Carrying a lower bound's operators from one geometry to the next: 6 electrons in 5 orbitals of triplet allylamine with its H5–C1–C2–C3 dihedral at 180°

Triplet allylamine (C₃H₇N, SMILES C=CCN, with its heavy atoms numbered from the left), turned about its C1–C2 bond so that the dihedral H5–C1–C2–C3 is 180° (from 96°). Bond lengths in Å: C1–C2 1.42. We keep 6 electrons in 5 delocalized ROHF/6-31G orbitals of the triplet, named by their main parts, and freeze the other 26. Filled in the mean field: 1 = σ(C1–C2), 2 = sp(N). Half filled: 3 = p(C1) + p(C2), 4 = p(C1) − p(C2). Empty: 5 = σ*(C1–C2).

Let a_p and b_p remove an up and a down electron from orbital p, and E_pq = a_p†a_q + b_p†b_q. Then H = Σ h_pq E_pq + ½ Σ (pq|rs) (E_pq E_rs − δ_qr E_ps) is defined by these rounded integrals, with h_pq = h_qp and (pq|rs) = (qp|rs) = (rs|pq). Any others are set to zero. That can drop small repulsion integrals, apart from their mean field, which we add to h. With that and the rounding, this H is only a model of the active space. Energies are in millihartree.
h11 = −2797, h22 = −1854, h33 = −2075, h44 = −1795, h55 = −1682, h12 = 3, h13 = −12, h14 = 7, h15 = 37, h23 = 41, h24 = −26, h25 = 7, h34 = 56, h35 = −11, h45 = −5
(11|11) = 725, (11|22) = 172, (11|33) = 500, (11|44) = 456, (11|55) = 659, (22|22) = 710, (22|33) = 177, (22|44) = 179, (22|55) = 173, (33|33) = 444, (33|44) = 425, (33|55) = 488, (44|44) = 420, (44|55) = 463, (55|55) = 650
(13|13) = 59, (14|14) = 19, (15|15) = 149, (23|23) = 6, (24|24) = 4, (34|34) = 134, (35|35) = 27, (45|45) = 30
(11|12) = −4, (11|14) = −4, (11|15) = −2, (11|23) = −24, (11|24) = 14, (11|25) = −5, (11|34) = 2, (11|35) = 5, (11|45) = −2, (22|12) = 4, (22|13) = 8, (22|14) = −2, (22|15) = −16, (22|23) = 43, (22|24) = −28, (22|25) = 6, (22|34) = −34, (22|45) = 4, (33|12) = −2, (33|15) = 4, (33|23) = −20, (33|24) = 12, (33|25) = −3, (33|34) = 9, (33|35) = 5, (44|12) = −2, (44|13) = −2, (44|15) = −6, (44|23) = −19, (44|24) = 13, (44|25) = −2, (44|34) = −4, (44|35) = 3, (55|12) = −3, (55|14) = −4, (55|15) = −6, (55|23) = −23, (55|24) = 14, (55|25) = −4, (55|35) = 3
(12|13) = −4, (12|15) = −2, (12|34) = −2, (12|45) = −2, (13|15) = 3, (13|24) = −2, (13|34) = 7, (13|35) = 2, (13|45) = 38, (14|34) = −2, (14|35) = 22, (15|23) = 3, (15|24) = −7, (15|25) = −2, (15|34) = 105, (15|45) = −4, (23|24) = −5, (23|34) = 3, (24|34) = −9, (25|34) = −2, (25|35) = −2, (34|45) = −2

E₀ is the lowest energy of this finite-basis H for 6 electrons with total spin 1. ⟨H⟩ is linear in the moments γ_pq = ⟨E_pq⟩ and Γ(pq|rs) = ⟨E_pq E_rs⟩ − δ_qr γ_ps, the spin-free one- and two-electron reduced density matrices (RDMs). As H is real, we can take the state to be real, with γ_pq = γ_qp and Γ(pq|rs) = Γ(rs|pq) = Γ(qp|sr). Minimizing ⟨H⟩ over all values of the moments that meet a chosen set of necessary conditions is a semidefinite program, and gives a lower bound (the variational 2-RDM method, or bootstrap).

Our operators are the excitations E_pq, the triplet excitations M_pq = √6 b_p†a_q, the singlet pairs S_pq = b_q a_p + b_p a_q, the triplet pairs T_pq = √6 a_q a_p, the hole pairs S† and T†, and c_p = √2 a_p and c†. The square roots only clear fractions. Averaging a state over all directions of its spin leaves γ and Γ unchanged, so we always do so, for trial states too. Then γ and Γ determine the averages of our operators' products. Normal ordering gives
⟨E_pq†E_rs⟩ = δ_pr γ_qs + Γ(qp|rs)
⟨M_pq†M_rs⟩ = 3δ_pr γ_qs − Γ(qp|rs) − 2Γ(qs|rp)
⟨S_pq†S_rs⟩ = Γ(pr|qs) + Γ(ps|qr)
⟨T_pq†T_rs⟩ = Γ(pr|qs) − Γ(ps|qr)
For holes, add 2δ_pq w_rs + 2δ_rs w_pq − δ_ps w_rq − δ_rq w_ps to each Γ(pq|rs), where w = δ − γ.

The N-representability conditions that we impose are:
- Sum rules, two for the number of electrons and one for the total spin: Σ γ_pp = 6, Σ_r Γ(pq|rr) = 5γ_pq and Σ Γ(pq|qp) = −10.
- Box bounds: 0 ≤ γ_pp ≤ 2, 0 ≤ Γ(pp|qq) ≤ 4, and any other γ is within ±1 and Γ within ±2.
- ⟨A†A⟩ ≥ 0 for each single operator A above.
- The square O†O has ⟨O†O⟩ ≥ 0 for every real combination O of the operators in a chosen basis, so that their moment matrix ⟨A†B⟩ is positive semidefinite. It has a block for each type of operator, and the constant 1 counts as type E. Complete blocks give the P (S, T), Q (S†, T†) and G (E, M) conditions.

This H is small enough to diagonalize, so we do that first. To make a trial state, we take the main kets of the exact lowest state, and optimize and round their amplitudes. This trial state, which we don't normalize, gives an upper bound. In its kets, pq creates the singlet pair a_p†b_q† + a_q†b_p†, pp creates a_p†b_p†, and a lone p creates a_p†.
ψ = 100|11 22 3 4⟩ − 7|22 55 3 4⟩ + 5|22 33 1 5⟩ − 2|22 44 1 5⟩
Its energy is U ≈ −8234.765, and its correlation energy, counted from its first ket, is 12.8. The orbitals hold 1.99, 2.00, 1.00, 1.00 and 0.01 electrons. By the gap we mean U minus the lower bound, and by a gain or loss a rise or fall of the lower bound. We also solve with complete blocks beforehand, and use that bound and E₀ to judge our progress and decide when to stop.

We start from 25 operators, and add 3 by a quick search that, after each solve, takes the candidate with the highest estimated gain per operator. That gives this basis:
Complete blocks: S†, T†
Block E: E15, E34, E43
The bound is then −8273.9.

At each step we look for single operators or small groups that would rule out the current minimizer, and shortlist them, mainly by cheap estimates that use ψ. We try each candidate by solving again, and keep the one that raises the bound most per operator. Those that we show or work through are picked afterwards: the winner, and a sample that favours large gains and violations. Choices are made before rounding, and ties or very near ties are broken arbitrarily. Gains, losses and computed bounds follow from the rounded gaps, so a very small gain or loss shows as zero. Moments, matrix entries, weights and other diagnostics are each rounded from unrounded values, so they can disagree in the last digits, or show as zero when small. Numbers are computed in floating point unless they are called proved. Proved bounds are rounded outwards, and the windows between them come from the printed numbers, as do percentages. By the minimizer we mean the optimal moments, taken near their analytic centre if they aren't unique.

The dual solution is a certificate: it writes ⟨H⟩ as the bound plus nonnegative terms, such as weighted squares. A term's slack is its value in ψ, so the slacks add up to the gap and show where the bound, or ψ, falls short. In a tight certificate, an operator's square can therefore have a large weight only if the operator nearly annihilates ψ. A certificate's split into squares isn't unique, so squares that we quote in different places can come from different splits. If a square averages to −v at the minimizer, forcing it up to zero should raise the bound by about kv²/2, where k is its stiffness. A new operator often gains more than that, since it allows other squares too. One extra solve gives the stiffness of every square: 1/k = gᵀ(∇²Φ)⁻¹g, where g is the gradient of that average with respect to the independent moments, and Φ = −μ Σ log det is the interior-point solver's barrier, summed over the blocks and scalar inequalities, at the central path's point with μ = gap/200.

Step 1. The gap is 39.1. We try 29 candidates, and show 10.
Terms with most slack, taking at most one from each block: the square of S11† + 0.34 S44† + 0.26 S33† + 0.24 S55† + … with weight 125 has 14; the square of T15† + 0.62 T24† − 0.5 T12† + 0.41 T34† + … with weight 13 has 6.
(a) The minimizer has Γ(15|15) = −0.317 (−0.14 in ψ; coefficient 149 in ⟨H⟩, counting every term with this moment), γ11 = 1.95, γ55 = 0.046 and Γ(15|51) = −0.022. For O = E15 + 0.2 E51,
⟨O†O⟩ = [γ55 + Γ(15|51)] + 0.04[γ11 + Γ(15|51)] + 0.4Γ(15|15) = 0.024 + 0.077 − 0.127 = −0.026, against 0.034 in ψ.
Adding E51 would give the enlarged matrix the lowest eigenvalue −0.044, whose eigenvector's square has stiffness 11000, which suggests a gain of 11. It gains 10.8.
(b) The minimizer has Γ(14|43) = 0.08 (0.00 in ψ; coefficient −4 in ⟨H⟩) and γ44 = 0.968 (0.998 in ψ). For A = E34 and B = E14,
⟨A†A⟩ = γ44 + Γ(34|43) = 0.00
⟨A†B⟩ = Γ(14|43) = 0.081, ⟨B†B⟩ = γ44 + Γ(14|41) = 0.05
So O = A − 0.7B has ⟨O†O⟩ = −0.089, against 0.0034 in ψ.
Adding E14 would give eigenvalue −0.060 and stiffness 140, so we expect 0.3. It gains 0.4. The new minimizer satisfies this square mainly by moving Γ(14|43) from 0.081 to 0.003.
(c) The minimizer has Γ(15|54) = 0.24 (0.00 in ψ; coefficient −8 in ⟨H⟩), Γ(14|55) = −0.16 (0.00 in ψ; coefficient −8 in ⟨H⟩), Γ(11|55) = 0.02, Γ(44|55) = 0.07 and Γ(45|54) = −0.05. For O = T15 + 0.9 T45,
⟨O†O⟩ = [Γ(11|55) − Γ(15|51)] + 0.81[Γ(44|55) − Γ(45|54)] + 1.8[Γ(14|55) − Γ(15|54)] = 0.04 + 0.10 − 0.72 = −0.58, against 0.019 in ψ.
Adding T15 and T45 would give eigenvalue −0.32 and stiffness 49, so we expect 2.5. They gain 1.5.
Gains from other candidates: E31 → 0.6; E45 → 3.1; E53 → 0.1; M13 and M45 → 2.7; M35 and M55 → 0.3; S11 and S55 → 5.3; S44 and S55 → 4.6.
We keep E51, which moves an electron from σ(C1–C2) to σ*(C1–C2). To see why E15 and E51 go together, note that E15|22 55 3 4⟩ = E51|11 22 3 4⟩. These kets have amplitudes −7 and 100 in ψ, so they cancel in E15 + 0.07 E51. Its square averages to 0 in ψ, against 0.010 for E15 alone. The new certificate has E51 in the square of E15 + 0.23 E43 + 0.18 E34 + 0.12 E51, with weight 338, and its cross terms with E51 supply 80 of the coefficient 149 of Γ(15|15) in ⟨H⟩.

Step 2. The gap is 28.29. We try 29 candidates, and show 11.
Slack in each block or other part of the certificate, leaving out any that rounds to zero: box bounds 0.2, single operators 2.3, E 1.6, S† 15.3, T† 8.9.
Terms with most slack: the square of S14† − 0.62 S44† − 0.53 S11† − 0.44 S33† + … with weight 57 has 7; the square of T15† − 0.68 T12† + 0.67 T24† + 0.33 T34† + … with weight 13 has 5.
(a) The minimizer has Γ(15|54) = 0.20 (0.00 in ψ; coefficient −8 in ⟨H⟩), Γ(14|55) = −0.12 (0.00 in ψ; coefficient −8 in ⟨H⟩), Γ(11|55) = 0.02, Γ(15|51) = 0.00, Γ(44|55) = 0.05 and Γ(45|54) = −0.03. For O = T15 + 0.9 T45,
⟨O†O⟩ = [Γ(11|55) − Γ(15|51)] + 0.81[Γ(44|55) − Γ(45|54)] + 1.8[Γ(14|55) − Γ(15|54)] = 0.02 + 0.06 − 0.58 = −0.50, against 0.019 in ψ.
Adding T15 and T45 would give eigenvalue −0.27 and stiffness 46, so we expect 1.7. They gain 1.29.
(b) The minimizer has Γ(34|45) = 1.02 (0.00 in ψ; coefficient −4 in ⟨H⟩), γ33 = 1.02, γ35 = 0.04, γ55 = 0.03 and Γ(34|43) = −0.98. For O = E43 − E45,
⟨O†O⟩ = [γ33 + Γ(34|43)] + [γ55 + Γ(45|54)] − 2[γ35 + Γ(34|45)] = 0.04 + 0.00 − 2.12 = −2.08, against 0.01 in ψ.
Adding E45 would give eigenvalue −1.1 and stiffness 10, so we expect 6.1. It gains 2.55.
Gains from other candidates: E35 → 0.37; E35, E44 and E55 → 3.64; E53 → 0.13; E54 → 2.02; E55 → 1.44; M35 and M45 → 0.67; M35 and M55 → 0.49; S15 and S55 → 1.08; S44 and S55 → 2.91.
We keep E45, which moves an electron from σ*(C1–C2) to p(C1) − p(C2). Since E45 takes an electron from the nearly empty σ*(C1–C2), it nearly annihilates ψ, and its square averages to only 0.0073 there. The new certificate has E45 in the square of E45 − 0.03 E15 − 0.005 E43 + …, with weight 172, and its cross terms with E45 supply −1.7 of the coefficient −4 of Γ(34|45) in ⟨H⟩.

In tables, O combines the new operators, and perhaps some already in the basis, so that its square has a negative average at the minimizer.

Steps 3 to 11, showing only what we keep:
step | gap | add | O | ⟨O†O⟩ | in ψ | gain
3 | 25.74 | E31 | E45 + 0.2 E31 | −0.031 | 0.027 | 4.00
4 | 21.74 | E54 | E45 + 0.3 E54 | −0.075 | 0.10 | 2.82
5 | 18.92 | E55 | E34 − E55 | −0.58 | 0.023 | 2.08
6 | 16.84 | E13 | E13 + E45 | −0.10 | 0.015 | 1.33
7 | 15.51 | E24 | E24 − E34 | −0.13 | 0.001 | 1.22
8 | 14.29 | E35 | E35 − E45 | −1.6 | 0.01 | 1.20
9 | 13.09 | E41 | E35 + E45 + 0.3 E41 | −0.066 | 0.088 | 2.10
10 | 10.99 | E53 | E35 + 0.1 E41 + 0.1 E53 | −0.0091 | 0.020 | 0.64
11 | 10.35 | E14 | E35 + 0.7 E14 + 0.1 E53 + 0.06 E41 | −0.0068 | 0.015 | 0.54

With 11 operators added, the gap is 9.81. We stop here, and accept this gap against the 3.64 that complete blocks would leave. We try removing each operator in turn, and drop T34†, which adds little. The gap is then 9.90.

The sum-of-squares certificate for the conditions that we chose, rounded to rational numbers and verified in exact arithmetic, proves E₀ ≥ −8244.67. These are some of its main squares:
weight | operator | slack
319 | E15 + 0.27 E43 + 0.26 E34 + 0.1 E51 + … | 0.7
217 | S23† − 0.09 S24† − 0.03 S44† + … | 0.02
165 | E45 + 0.47 E13 + 0.11 E31 − 0.1 E24 + … | 2.0
162 | E35 + 0.38 E14 + 0.06 E41 + 0.05 E53 + … | 1.4
Since E15 puts an electron into the nearly full σ(C1–C2), it nearly annihilates ψ, and its square averages to only 0.010 there.
Note that E45|22 33 1 5⟩ = −E31|11 22 3 4⟩. These kets have amplitudes 5 and 100 in ψ, so they cancel in E45 + 0.05 E31. Its square averages to 0.0047 in ψ, against 0.0073 for E45 alone.

With the trial state, we have proved −8244.67 ≤ E₀ ≤ −8234.76, a window of 9.91, or 77% of ψ's correlation energy. Our earlier diagonalization gave E₀ ≈ −8234.91, so the lower bound is off by 9.76 and the upper by 0.15.

The next geometry: 6 electrons in 5 orbitals of triplet allylamine with its H5–C1–C2–C3 dihedral at 115°. We number each geometry's orbitals to match the last as well as we can, by their names, integrals and mean-field density, and carry each operator over by those numbers. H now has these integrals:
h11 = −2783, h22 = −1851, h33 = −1861, h44 = −1970, h55 = −1668, h12 = 3, h13 = 1, h14 = 17, h15 = 36, h23 = 35, h24 = −16, h25 = 7, h34 = 50, h35 = 3, h45 = 10
(11|11) = 724, (11|22) = 171, (11|33) = 463, (11|44) = 481, (11|55) = 659, (22|22) = 711, (22|33) = 183, (22|44) = 172, (22|55) = 172, (33|33) = 414, (33|44) = 414, (33|55) = 465, (44|44) = 425, (44|55) = 475, (55|55) = 651
(13|13) = 30, (14|14) = 46, (15|15) = 149, (23|23) = 6, (24|24) = 2, (34|34) = 118, (35|35) = 29, (45|45) = 27
(11|12) = −4, (11|13) = 3, (11|15) = −3, (11|23) = −21, (11|24) = 10, (11|25) = −5, (11|35) = 2, (11|45) = −5, (22|12) = 4, (22|14) = −9, (22|15) = −16, (22|23) = 39, (22|24) = −23, (22|25) = 7, (22|34) = −28, (22|35) = −4, (33|12) = −2, (33|13) = −2, (33|14) = 2, (33|15) = −12, (33|23) = −18, (33|24) = 10, (33|25) = −2, (33|34) = −11, (33|45) = −2, (44|12) = −2, (44|13) = −3, (44|15) = 10, (44|23) = −17, (44|24) = 9, (44|25) = −3, (44|34) = 16, (44|35) = 2, (44|45) = −4, (55|12) = −4, (55|13) = 4, (55|15) = −6, (55|23) = −21, (55|24) = 11, (55|25) = −4, (55|35) = 2, (55|45) = −2
(12|13) = −2, (12|15) = −2, (12|34) = −2, (12|45) = −2, (13|34) = 2, (13|35) = −3, (13|45) = 26, (14|15) = −4, (14|23) = −2, (14|34) = −7, (14|35) = 33, (14|45) = 3, (15|23) = 3, (15|24) = −5, (15|25) = −2, (15|34) = 98, (15|35) = 5, (23|24) = −3, (23|34) = 4, (24|34) = −6, (25|34) = −2, (25|35) = −2, (34|35) = 2

As before, we first diagonalize H, solve with complete blocks, and make a trial state:
ψ = 100|11 22 3 4⟩ − 7|22 55 3 4⟩ − 4|22 44 1 5⟩ + 3|22 33 1 5⟩
Its energy is U ≈ −8182.377, and its correlation energy, counted from its first ket, is 12.4. The orbitals hold 1.99, 2.00, 1.00, 1.00 and 0.01 electrons.

With the same 38 operators, the bound is −8193.86 and the gap is 11.48. This is what removing some of them would lose, for the last H and for this one:
operator | loss before | loss now
E13 | 1.03 | 0.45
E34 | 77.1 | 63.5
E51 | 4.54 | 3.86
S14† | 38.7 | 21.9
T23† | 55.0 | 45.4
T25† | 24.6 | 26.2

Step 1. The gap is 11.48. We try 22 candidates, and show 10.
Terms with most slack: the square of E35 + 0.41 E14 − 0.27 E45 + 0.11 E41 + … with weight 144 has 2.1; the square of S13† + 0.82 S14† + 0.17 S45† − 0.13 S12† + … with weight 82 has 2.0.
(a) The minimizer has Γ(15|44) = −0.12 (0.00 in ψ; coefficient 20 in ⟨H⟩), Γ(15|33) = 0.12 (0.00 in ψ; coefficient −24 in ⟨H⟩), γ33 = 1.00, γ44 = 1.00, γ55 = 0.02, Γ(15|51) = 0.00, Γ(33|33) = 0, Γ(33|44) = 1.00 and Γ(44|44) = 0.00. For O = E15 − 0.7 E33 + 0.7 E44,
⟨O†O⟩ = [γ55 + Γ(15|51)] + 0.49[γ33 + Γ(33|33)] + 0.49[γ44 + Γ(44|44)] − 1.4Γ(15|33) + 1.4Γ(15|44) − 0.98Γ(33|44) = 0.02 + 0.49 + 0.49 − 0.17 − 0.17 − 0.98 = −0.32, against 0.015 in ψ.
Adding E33 and E44 would give eigenvalue −0.19 and stiffness 150, so we expect 2.7. They gain 2.47, and separately they gain 0.98 and 1.03.
(b) The minimizer has Γ(25|53) = 0.06 (0.00 in ψ; coefficient −4 in ⟨H⟩) and Γ(22|55) = 0.044 (0.024 in ψ). For A = M25 and B = M35,
⟨A†A⟩ = 3γ55 − 2Γ(22|55) − Γ(25|52) = 0.00
⟨A†B⟩ = −2Γ(23|55) − Γ(25|53) = −0.072, ⟨B†B⟩ = 3γ55 − 2Γ(33|55) − Γ(35|53) = 0.01
So O = A + 0.9B has ⟨O†O⟩ = −0.12, against 0.016 in ψ.
Adding M25 and M35 would give eigenvalue −0.064 and stiffness 82, so we expect 0.17. They gain 0.20.
Gains from other candidates: E25 → 0.54; E33 → 0.98; E42 → 0.31; E44 → 1.03; M23, M25 and M55 → 0.18; S11, S33 and S55 → 0.94; S11 and S55 → 0.78; S33 and S55 → 0.22.
We keep E33 and E44. The new certificate has E44 in the square of E15 + 0.51 E24 + 0.22 E43 + 0.13 E44 + …, with weight 71.

Step 2. The gap is 9.01. We try 22 candidates, and show 11.
(a) The minimizer has Γ(15|15) = −0.19 (−0.14 in ψ; coefficient 149 in ⟨H⟩), Γ(55|55) = 0 (0.010 in ψ) and Γ(11|11) = 1.98. For O = S55 + 0.1 S11,
⟨O†O⟩ = 2Γ(55|55) + 0.02Γ(11|11) + 0.4Γ(15|15) = 0.000 + 0.040 − 0.076 = −0.036, against 0.0036 in ψ.
Adding S11 and S55 would give eigenvalue −0.037 and stiffness 3200, so we expect 2.2. They gain 0.76.
(b) The minimizer has Γ(25|53) = 0.07 (0.00 in ψ; coefficient −4 in ⟨H⟩). For A = E25 and B = E35,
⟨A†A⟩ = γ55 + Γ(25|52) = 0
⟨A†B⟩ = Γ(25|53) = 0.067, ⟨B†B⟩ = γ55 + Γ(35|53) = 0.01
So O = A − 0.9B has ⟨O†O⟩ = −0.11, against 0.005 in ψ.
Adding E25 would give eigenvalue −0.072 and stiffness 140, so we expect 0.36. It gains 0.52.
(c) The minimizer has γ23 = 0.031 (0.000 in ψ; coefficient 70 in ⟨H⟩). For A = T24† and B = T34†,
⟨A†A⟩ = 6 − 3γ22 − 3γ44 + Γ(22|44) − Γ(24|42) = 0.0003
⟨A†B⟩ = −3γ23 + Γ(23|44) − Γ(24|43) = −0.068, ⟨B†B⟩ = 6 − 3γ33 − 3γ44 + Γ(33|44) − Γ(34|43) = 1.98
So O = A + 0.03B has ⟨O†O⟩ = −0.0020, against 0.0018 in ψ.
Adding T34† would give eigenvalue −0.0028 and stiffness 13000, so we expect 0.05. It gains 0.15.
Gains from other candidates: E11 → 0.53; E21 → 0.17; E23 → 0.22; M23 and M55 → 0.16; M25 and M35 → 0.20; S11, S33 and S55 → 0.80; S25 and S35 → 0.12; S44 and S55 → 0.12.
We keep E11, which counts the electrons in σ(C1–C2). The sum E11 + E55 counts the electrons in σ(C1–C2) and σ*(C1–C2) together, and that number fluctuates much less than its parts: its variance is 0 in ψ, against 0.022 for E11 alone. The new certificate has E11 in the square of E33 − 0.67 E55 − 0.58 E11 − 0.14 E14 + …, with weight 36, and its cross terms with E11 supply 6.0 of the coefficient 34 of γ14 in ⟨H⟩.

Step 3. The gap is 8.48. We try 22 candidates, and show 12.
Slack by part: single operators 0.9, E 4.1, S† 3.1, T† 0.4.
(a) The minimizer has Γ(25|53) = 0.05 (0.00 in ψ; coefficient −4 in ⟨H⟩). For A = M23, B = M55 and C = M25,
⟨A†A⟩ = 3γ33 − 2Γ(22|33) − Γ(23|32) = 0.01
⟨A†B⟩ = −Γ(23|55) − 2Γ(25|53) = −0.11, ⟨B†B⟩ = 3γ55 − 3Γ(55|55) = 0.02
⟨A†C⟩ = 3γ35 − 2Γ(22|35) − Γ(23|52) = 0.00, ⟨B†C⟩ = −3Γ(25|55) = −0.05, ⟨C†C⟩ = 3γ55 − 2Γ(22|55) − Γ(25|52) = 0.00
So O = A + B + 0.5C has ⟨O†O⟩ = −0.24, against 0.007 in ψ.
Adding M23, M25 and M55 would give eigenvalue −0.11 and stiffness 34, so we expect 0.21. They gain 0.18.
(b) The minimizer has Γ(25|53) = 0.05 (0.00 in ψ; coefficient −4 in ⟨H⟩). For A = E25 and B = E35,
⟨A†A⟩ = γ55 + Γ(25|52) = 0
⟨A†B⟩ = Γ(25|53) = 0.053, ⟨B†B⟩ = γ55 + Γ(35|53) = 0.01
So O = A − 0.9B has ⟨O†O⟩ = −0.087, against 0.0052 in ψ.
Adding E25 would give eigenvalue −0.058 and stiffness 150, so we expect 0.25. It gains 0.40.
(c) The minimizer has Γ(25|53) = 0.053 (0.00 in ψ; coefficient −4 in ⟨H⟩), γ33 = 1.001, γ55 = 0.018, Γ(22|33) = 1.997, Γ(23|32) = −1.00, Γ(23|55) = 0.00 and Γ(55|55) = 0.011. For O = M23 + 0.9 M55,
⟨O†O⟩ = [3γ33 − 2Γ(22|33) − Γ(23|32)] + 0.81[3γ55 − 3Γ(55|55)] − 1.8[Γ(23|55) + 2Γ(25|53)] = 0.009 + 0.017 − 0.191 = −0.165, against 0.006 in ψ.
Adding M23 and M55 would give eigenvalue −0.093 and stiffness 31, so we expect 0.13. They gain 0.14.
Gains from other candidates: E23 → 0.14; E32 → 0.18; M15 and M51 → 0.09; M25 and M35 → 0.13; M25 and M55 → 0.02; S11, S33 and S55 → 0.31; S11 and S55 → 0.27; S25 and S35 → 0.09; S33, S44 and S55 → 0.25.
We keep E25, which moves an electron from σ*(C1–C2) to sp(N).

Step 4. The gap is 8.08. We try 22 candidates, and show 7.
(a) The minimizer has Γ(35|35) = −0.024 (0.000 in ψ; coefficient 29 in ⟨H⟩), Γ(11|11) = 1.98, Γ(13|13) = 0.00, Γ(15|15) = −0.19, Γ(33|33) = 0.000 and Γ(55|55) = 0.010. For O = S55 + 0.9 S33 + 0.1 S11,
⟨O†O⟩ = 2Γ(55|55) + 1.62Γ(33|33) + 0.02Γ(11|11) + 3.6Γ(35|35) + 0.4Γ(15|15) + 0.36Γ(13|13) = 0.020 + 0.000 + 0.040 − 0.086 − 0.076 + 0.000 = −0.102, against 0.006 in ψ.
Adding S11, S33 and S55 would give eigenvalue −0.055 and stiffness 100, so we expect 0.15. They gain 0.29.
(b) The minimizer has Γ(15|15) = −0.19 (−0.14 in ψ; coefficient 149 in ⟨H⟩) and Γ(14|35) = −0.10 (−0.04 in ψ; coefficient 66 in ⟨H⟩). For A = M15, B = M34, C = M43 and D = M51,
⟨A†A⟩ = 3γ55 − 2Γ(11|55) − Γ(15|51) = 0.046
⟨A†B⟩ = −2Γ(13|45) − Γ(15|43) = 0.15, ⟨B†B⟩ = 3γ44 − 2Γ(33|44) − Γ(34|43) = 2.00
⟨A†C⟩ = −2Γ(14|35) − Γ(15|34) = 0.20, ⟨B†C⟩ = −3Γ(34|34) = 0.00, ⟨C†C⟩ = 3γ33 − 2Γ(33|44) − Γ(34|43) = 2.00
⟨A†D⟩ = −3Γ(15|15) = 0.56, ⟨B†D⟩ = −2Γ(14|35) − Γ(15|34) = 0.20, ⟨C†D⟩ = −2Γ(13|45) − Γ(15|43) = 0.15, ⟨D†D⟩ = 3γ11 − 2Γ(11|55) − Γ(15|51) = 5.94
So O = A − 0.1B − 0.1C − 0.1D has ⟨O†O⟩ = −0.030, against 0.024 in ψ.
Adding M15, M34, M43 and M51 would give eigenvalue −0.033 and stiffness 3400, so we expect 1.9. They gain 3.27.
Gains from other candidates: E21 → 0.09; M11, M23 and M24 → 0.05; S11 and S55 → 0.27; S33, S44 and S55 → 0.26; S33 and S55 → 0.10.
We keep M15, M34, M43 and M51. Note that M15|22 55 3 4⟩ = −M51|11 22 3 4⟩. These kets have amplitudes −7 and 100 in ψ, so they cancel in M15 − 0.07 M51. Its square averages to 0.0050 in ψ, against 0.034 for M15 alone. The new certificate has M51 in the square of M15 − 0.08 M51 − 0.04 M43 − 0.04 M34, with weight 216, and its cross terms with M51 supply 105 of the coefficient 149 of Γ(15|15) in ⟨H⟩.

With 8 operators added, the gap is 4.81. We stop here, and accept this gap against the 2.565 that complete blocks would leave. We try removing each operator in turn, and drop T15†, T35† and T45†, which add little. The gap is then 4.93.

The sum-of-squares certificate for the conditions that we chose, rounded to rational numbers and verified in exact arithmetic, proves E₀ ≥ −8187.31. These are some of its main squares:
weight | operator | slack
215 | M15 − 0.08 M51 − 0.04 M43 − 0.04 M34 | 0.25
195 | E15 + 0.43 E34 + 0.42 E43 − 0.15 E24 + … | 0.26
104 | E14 + 0.92 E35 + 0.19 E45 + 0.11 E53 + … | 1.49
93 | E13 + 0.95 E45 − 0.2 E35 + 0.09 E54 + … | 1.20

With the trial state, we have proved −8187.31 ≤ E₀ ≤ −8182.37, a window of 4.94, or 40% of ψ's correlation energy. Our earlier diagonalization gave E₀ ≈ −8182.50, so the lower bound is off by 4.81 and the upper by 0.13.

Here is a summary, with the gap that each H has if we give it the final basis, or complete blocks:
H5–C1–C2–C3 in degrees | gap at first | added | dropped | kept | gap then | with the final basis | with complete blocks
180 | 39.1 | 11 | 1 | 38 | 9.90 | 5.49 | 3.64
115 | 11.48 | 8 | 3 | 43 | 4.93 | 4.93 | 2.565